Magnetization steps of spins 1 on an 8-site fragment of the simple cubic lattice

All 8 sites have spin s = 1. H = Σ J Sᵢ·Sⱼ over 10 bonds:
J = 1 on 1–2, 1–4, 2–7, 3–4, 3–6, 4–5, 4–7, 5–8, 6–7, 7–8
Bound the lowest energy E(S) of each total spin. With M the total Sᶻ, which M are provably the ground state's in H − hM?

Bounds on E(S) are rounded outwards (lower ones down, upper ones up). Gaps, steps and percentages come from the printed numbers.

The polarized state has E(8) = 10×1 = 10. A magnon Σ uᵢS⁻ᵢ lowers this by ε if εuᵢ = Σⱼ J sⱼ(uᵢ − uⱼ). Here Σⱼ J sⱼ is 2 on {1,2,3,5,6,8} and 4 on {4,7}, which leads to ε(ε − 1)²(ε − 2)(ε − 3)²(ε − 4)(ε − 6) = 0. The largest ε is 6. With each spin split into 2s spins 1/2, magnons are bosons whose hard cores and SᶻSᶻ repulsion (J > 0) only raise the energy, so E(8 − k) ≥ 10 − 6k, and ε is the saturation field. A mode with this ε has u = 3 on {7}, 1 on {1,3,5}, −1 on {2,6,8} and −3 on {4}.

For S = 6, split H − 5M into solvable pieces, whose minima add up to a lower bound. S(A) sums the spins on the sites A, and a ⊗ b → c gives the sizes of two spins and of their sum. M′ is a piece's own M:
  S₁·S₂ − 2M′ is least at 1 ⊗ 1 → 1: −1 − 2×1 = −3; likewise S₃·S₆ and S₅·S₈
  S₄·S₇ − M′ is least at 1 ⊗ 1 → 0: −2 − 1×0 = −2
  (1/3) S₄·S(1,3) − M′ is least at 1 ⊗ 2 → 2: (1/3)×(−1) − 1×2 = −7/3; likewise S₄·S(1,5), S₄·S(3,5), S₇·S(2,6), S₇·S(2,8) and S₇·S(6,8)
  (1/3) S₄·S(1,3,5) − M′ is least at 1 ⊗ 3 → 2: (1/3)×(−4) − 1×2 = −10/3; likewise S₇·S(2,6,8)
Bonds in several pieces get their full J: 3×1/3 = 1 on 1–4 (and bonds equivalent by symmetry). The pieces' fields total 2 + 3×1 = 5 on 1, 2, 3, 5, 6, 8; 5×1 = 5 on 4, 7. The sum is −3×3 − 2 − 6×7/3 − 2×10/3 = −95/3, so at M = S, E(S) ≥ −95/3 + 5S.

A moment bound minimizes ⟨H⟩ requiring only ⟨O†O⟩ ≥ 0 for spin polynomials O of a given degree (at degree 3, scalars and vectors on connected sites), and that S² acts as S(S+1) in the moments used. From degree 2 it also uses two facts about a sector's lowest state: ⟨[H, Sᵢ·Sⱼ×Sₖ]⟩ = 0, and ⟨[O, [H, O]]⟩ ≥ 0 for O = Σ c Sᵢ·Sⱼ. At S = 6 the sizes are 6 (<0.1 s), 59 (0.1 s) and 182 (0.2 s) moments. Certified bounds on E(S), with the pieces retuned for each S:
S | multiplets | magnons ≥ | pieces ≥ | degree 1 ≥ | degree 2 ≥ | degree 3 ≥ | trial ≤
7 | 7 | 4.000 | 4.000 | −4.717 | 3.933 | 3.999 | 4.000
6 | 28 | −2.000 | −1.667 | −8.837 | −1.043 | −0.901 | −0.897
5 | 76 | −8.000 | −6.000 | −12.187 | −4.903 | −4.726 | −4.712
4 | 154 | −14.000 | −9.616 | −14.870 | −7.835 | −7.646 | −7.614
3 | 238 | −20.000 | −12.200 | −16.956 | −10.057 | −9.883 | −9.841
2 | 280 | −26.000 | −13.334 | −18.490 | −11.686 | −11.550 | −11.513
1 | 232 | −32.000 | −14.000 | −19.499 | −12.749 | −12.673 | −12.649
0 | 91 | −38.000 | −14.000 | −20.001 | −13.268 | −13.238 | −13.236

Relative to the spectrum's width, about 10 + 13.236 = 23.236, the worst gaps to the trial energies are 107% for magnons (at S = 0), 10% for pieces (at S = 3), 38% for degree 1 (at S = 7), 0.95% for degree 2 (at S = 4) and 0.18% for degree 3 (at S = 3).

M = S is lowest wherever its trial energy − hS is below the lower bound − hS′ of every other spin S′. That proves these steps below saturation:
  M = 0 between h = 0 and −12.673 + 13.236 = 0.563
  M = 1 between h = −12.649 + 13.238 = 0.589 and −11.55 + 12.649 = 1.099
  M = 2 between h = −11.513 + 12.673 = 1.16 and −9.883 + 11.513 = 1.63
  M = 3 between h = −9.841 + 11.55 = 1.709 and −7.646 + 9.841 = 2.195
  M = 4 between h = −7.614 + 9.883 = 2.269 and −4.726 + 7.614 = 2.888
  M = 5 between h = −4.712 + 7.646 = 2.934 and −0.901 + 4.712 = 3.811
  M = 6 between h = −0.897 + 4.726 = 3.829 and 4 + 0.897 = 4.897
  M = 7 between h = 4 + 0.901 = 4.901 and 10 − 4 = 6
The widest of these, at 7/8 of the full M, spans 18% of the saturation field. The graph is bipartite, so Lieb–Mattis gives S = 0 at h = 0 without any numerics.